Critical couplings of the well (4 + r²)e^(−r), from Birman–Schwinger traces

In the continuum in three dimensions, H = −∇² − g v(r) (ħ = 1, mass ½), with v(r) = (4 + r²)e^(−r). Bound states with ℓ = 0 appear at couplings g₁ < g₂ < …. Bound the first two from the sums Tₙ = Σⱼ gⱼ⁻ⁿ, then repeat for v multiplied by e^(−r) and for v multiplied by r.

Bounds are rounded outwards (lower ones down, upper ones up). Percentages come from the printed numbers.

At zero energy the reduced radial function obeys f″ = −g v f. Starting from f(∞) = 1, it is regular when the Jost function D(g) = f(0) vanishes. In f = Σ(−g)ⁿfₙ, with f₀ = 1, each fₙ₊₁ is v fₙ integrated twice from infinity. With D = Σ(−g)ⁿdₙ:

v f₀ = (4 + r²)e^(−r)
f₁ = (10 + 4r + r²)e^(−r)
d₁ = 10
v f₁ = (40 + 16r + 14r² + 4r³ + r⁴)e^(−2r)
f₂ = (193/8 + 37r/2 + 35r²/4 + 2r³ + r⁴/4)e^(−2r)
d₂ = 193/8 = 24.125
v f₂ = (193/2 + 74r + 473r²/8 + 53r³/2 + 39r⁴/4 + 2r⁵ + r⁶/4)e^(−3r)
f₃ = (74813/2916 + 14027r/486 + 4187r²/216 + 1265r³/162 + 227r⁴/108 + r⁵/3 + r⁶/36)e^(−3r)
d₃ = 74813/2916 ≈ 25.65604
d₄ ≈ 15.29591, d₅ ≈ 5.825924

Decimals are shown rounded, and later steps use unrounded values. D is the determinant Π(1 − g/gⱼ) of a positive kernel, so T₁ = d₁, T₂ = d₁T₁ − 2d₂, and so on by Newton's identities:

T₂ = 100 − 193/4 = 207/4 = 51.75
T₃ = 1035/2 − 965/4 + 74813/972 = 85832/243 ≈ 353.2181
T₄ = 858320/243 − 39951/32 + 374065/1458 − 365386633/5971968 ≈ 2479.089
T₅ ≈ 17473.37

Positivity means Tₙ^(−1/n) < g₁ < Tₙ₋₁/Tₙ. By Bonferroni's inequalities, the first zero of D cut off at order n is a lower bound for odd n and an upper one for even n. A validated node count gives 0.14175572 < g₁ < 0.14175573, and brackets give each printed bound's relative error, from the middle of that interval.

n | Tₙ^(−1/n) | Tₙ₋₁/Tₙ | zero at order n
1 | 0.100 (29%) | none | 0.100 (29%)
2 | 0.1390 (1.9%) | 0.194 (37%) | 0.169 (19%)
3 | 0.14146 (0.21%) | 0.1466 (3.4%) | 0.1405 (0.89%)
4 | 0.141718 (0.027%) | 0.14248 (0.51%) | 0.141827 (0.050%)
5 | 0.1417505 (0.0037%) | 0.14188 (0.088%) | 0.1417530 (0.0019%)

Four traces also define a 2×2 Ritz problem, (T₁ − gT₂)(T₃ − gT₄) = (T₂ − gT₃)², or g² − 1.844808g + 0.2419718 = 0. Its roots G₁ ≈ 0.142111 and G₂ ≈ 1.7027 give g₁ ≤ 0.14212, 2.0 times closer than T₃/T₄, and g₂ ≤ 1.703. Taking G₂⁻⁴ ≈ 0.119 out of T₄ raises that trace's bound from 0.1417186 to g₁ ≥ 0.1417203, which removes 4.6% of its error. Taking G₁⁻² ≈ 49.516 out of T₂ gives g₂ ≥ 0.669, which is 16% below the node count's g₂ ≈ 0.79381.

For v multiplied by e^(−r):
v f₀ = (4 + r²)e^(−2r)
f₁ = (11/8 + r/2 + r²/4)e^(−2r)
d₁ = 11/8 = 1.375
v f₁ = (11/2 + 2r + 19r²/8 + r³/2 + r⁴/4)e^(−4r)
f₂ = (985/2048 + 85r/256 + 59r²/256 + r³/16 + r⁴/64)e^(−4r)
d₂ = 985/2048 ≈ 0.4809570
v f₂ = (985/512 + 85r/64 + 2873r²/2048 + 149r³/256 + 75r⁴/256 + r⁵/16 + r⁶/64)e^(−6r)
f₃ = (895667/11943936 + 75263r/995328 + 14555r²/221184 + 2561r³/82944 + 335r⁴/27648 + r⁵/384 + r⁶/2304)e^(−6r)
d₃ = 895667/11943936 ≈ 0.07498927
d₄ ≈ 0.006581174
T₂ = 121/64 − 985/1024 = 951/1024 ≈ 0.9287109
T₃ = 10461/8192 − 10835/16384 + 895667/3981312 = 418351/497664 ≈ 0.8406294
T₄ ≈ 1.1558655 − 0.4466701 + 0.1031102 − 0.0263247 ≈ 0.7859809
Then g² − 12.88131g + 12.59534 = 0, so 1.06207 ≤ g₁ ≤ 1.0661 and, from T₂, 4.52 ≤ g₂ ≤ 11.82.

For v multiplied by r:
v f₀ = (4r + r³)e^(−r)
f₁ = (32 + 22r + 6r² + r³)e^(−r)
d₁ = 32
v f₁ = (128r + 88r² + 56r³ + 26r⁴ + 6r⁵ + r⁶)e^(−2r)
f₂ = (3347/16 + 307r + 1565r²/8 + 155r³/2 + 157r⁴/8 + 3r⁵ + r⁶/4)e^(−2r)
d₂ = 3347/16 = 209.1875
v f₂ = (3347r/4 + 1228r² + 15867r³/16 + 617r⁴ + 2193r⁵/8 + 179r⁶/2 + 165r⁷/8 + 3r⁸ + r⁹/4)e^(−3r)
f₃ = (1262464/2187 + 7671001r/5832 + 873715r²/648 + 3355793r³/3888 + 124987r⁴/324 + 8935r⁵/72 + 3125r⁶/108 + 341r⁷/72 + r⁸/2 + r⁹/36)e^(−3r)
d₃ = 1262464/2187 ≈ 577.2583
d₄ ≈ 875.8479
T₂ = 1024 − 3347/8 = 4845/8 = 605.625
T₃ = 19380 − 6694 + 1262464/729 = 10510558/729 ≈ 14417.78
T₄ ≈ 461368.8 − 126689.2 + 18472.27 − 3503.392 ≈ 349648.5
Then g² − 0.6326515g + 0.02435532 = 0, so 0.0411239 ≤ g₁ ≤ 0.041178 and, from T₂, 0.251 ≤ g₂ ≤ 0.592.

In these two cases node counts give g₁ ≈ 1.06246 and 0.0411279, and g₂ ≈ 5.4099 and 0.29105, so g₂/g₁ goes from 5.60 to 5.09 and 7.08. Bargmann's 1/T₁ now falls short of g₁ by 32% and 24%, and T₂^(−1/2) by 2.3% and 1.2%.